The transverse-field Ising model on a square orthobicupola, at Γ = 2

With Pauli matrices on 16 sites, H = C − Γ Σ Xᵢ and C = Σ J ZᵢZⱼ over 32 bonds:
J = −1 on the path 1–2–…–8, 1–8, 1–9, 1–13, 2–9, 2–13, 3–10, 3–14, 4–10, 4–14, 5–11, 5–15, 6–11, 6–15, 7–12, 7–16, 8–12, 8–16, 9–10, 9–12, 10–11, 11–12, 13–14, 13–16, 14–15, 15–16
Bound the lowest energy E₀.

Bounds are rounded outwards (lower ones down, upper ones up), and the values g(b) are rounded down before they are summed. Errors come from the printed bounds.

C is least, −32, in 2 configurations, such as all up. So −32 − 16×2 = −64 ≤ E₀ ≤ −32. Give each site half of its bonds' energy, of size at most ½Σ|J|. Xᵢ anticommutes with that, so E₀ ≥ −16×√(2² + 2²) ≥ −45.255.

No off-diagonal element is positive, so E₀ ≥ min Hψ/ψ over configurations, for any ψ > 0 (Barta). Take ψ = r^(C/2) with r = 0.785. If flipping site i raises C by 2bᵢ, then Hψ/ψ = Σ g(bᵢ) with g(b) = −b/2 − 2×0.785ᵇ, which is at least −2.76 at b = 4, −2.233 at 2, −2 at 0, −2.246 at −2, −3.267 at −4. The worst configuration at each value of C:
C | configurations | down spins of the worst | Hψ/ψ
−32 | 2 | {} | 16g(4) ≥ −44.16
−24 | 32 | {1} | 11g(4) + 4g(2) + g(−4) ≥ −42.559
−20 | 92 | {1,2} | 10g(4) + 2g(2) + 2g(0) + 2g(−2) ≥ −40.558
−16 | 580 | {3,9} | 8g(4) + 4g(2) + 2g(0) + 2g(−4) ≥ −41.546
−12 | 2152 | {3,4,9} | 7g(4) + 3g(2) + 2g(0) + 3g(−2) + g(−4) ≥ −40.024
−8 | 6122 | {3,9,13} | 6g(4) + 3g(2) + 3g(0) + g(−2) + 3g(−4) ≥ −41.306
−4 | 13,384 | {3,4,9,11} | 5g(4) + 2g(2) + 4g(0) + 2g(−2) + 3g(−4) ≥ −40.559
0 | 18,826 | {3,8,9,13} | 4g(4) + 2g(2) + 4g(0) + 2g(−2) + 4g(−4) ≥ −41.066
4 | 15,584 | {3,4,9,11,13} | 3g(4) + 2g(2) + 3g(0) + 4g(−2) + 4g(−4) ≥ −40.798
8 | 7028 | {3,8,9,11,13} | g(4) + 4g(2) + 2g(0) + 4g(−2) + 5g(−4) ≥ −41.011
12 | 1532 | {3,4,9,11,13,15} | 2g(4) + 4g(0) + 4g(−2) + 6g(−4) ≥ −42.106
16 | 176 | {3,7,9,11,13,15} | 2g(2) + 2g(0) + 6g(−2) + 6g(−4) ≥ −41.544
20 | 24 | {3,4,7,9,11,13,15} | g(2) + g(0) + 7g(−2) + 7g(−4) ≥ −42.824
24 | 2 | {3,4,7,8,9,11,13,15} | 8g(−2) + 8g(−4) ≥ −44.104
So Barta's bound is E₀ ≥ −44.16.

The eigenvector certifies −40.20648 ≤ E₀ ≤ −40.20647. It has mean X ≈ 0.53, and weight ≈ 0.32 on the 2 minima of C. Optimized Barta and Rayleigh bounds, with sizes counted after symmetry, and errors from that upper end relative to the 8.20647 that it gains below −32:
  log ψ ∝ C (1 parameter, 0.1 s): −44.143 (48%) and −38.992 (15%)
  a weight per bond (4 parameters, 0.2 s): −43.014 (34%) and −39.045 (14%)
  + ZᵢZⱼ at distance 2 (9 parameters, 0.2 s): −41.429 (15%) and −39.903 (3.7%)
  + all ZᵢZⱼ (15 parameters, 0.3 s): −41.103 (11%) and −40.006 (2.4%)
  + any function of each bᵢ (19 parameters, 0.5 s): −40.589 (4.7%) and −40.125 (0.99%)
Minimizing ⟨H⟩ subject only to ⟨O†O⟩ ≥ 0 needs no enumeration. It gives −40.986 (9.5%; 47 moments) with O spanned by 1 and single Paulis, −40.986 (9.5%; 115 moments, 0.1 s) with bond ZZ too and −40.333 (1.5%; 855 moments, 3 s) with all bond strings.

The two simple lower bounds at other fields, each retuned:
Γ | anticommutation ≥ | r | Barta ≥ | E₀ ≤
0.25 | −32.25 | 0.46 | −32.18 | −32.12
1 | −35.78 | 0.665 | −35.13 | −34.01
3 | −57.69 | 0.8455 | −56.54 | −51.60
10 | −163.17 | 0.9505 | −162.60 | −160.83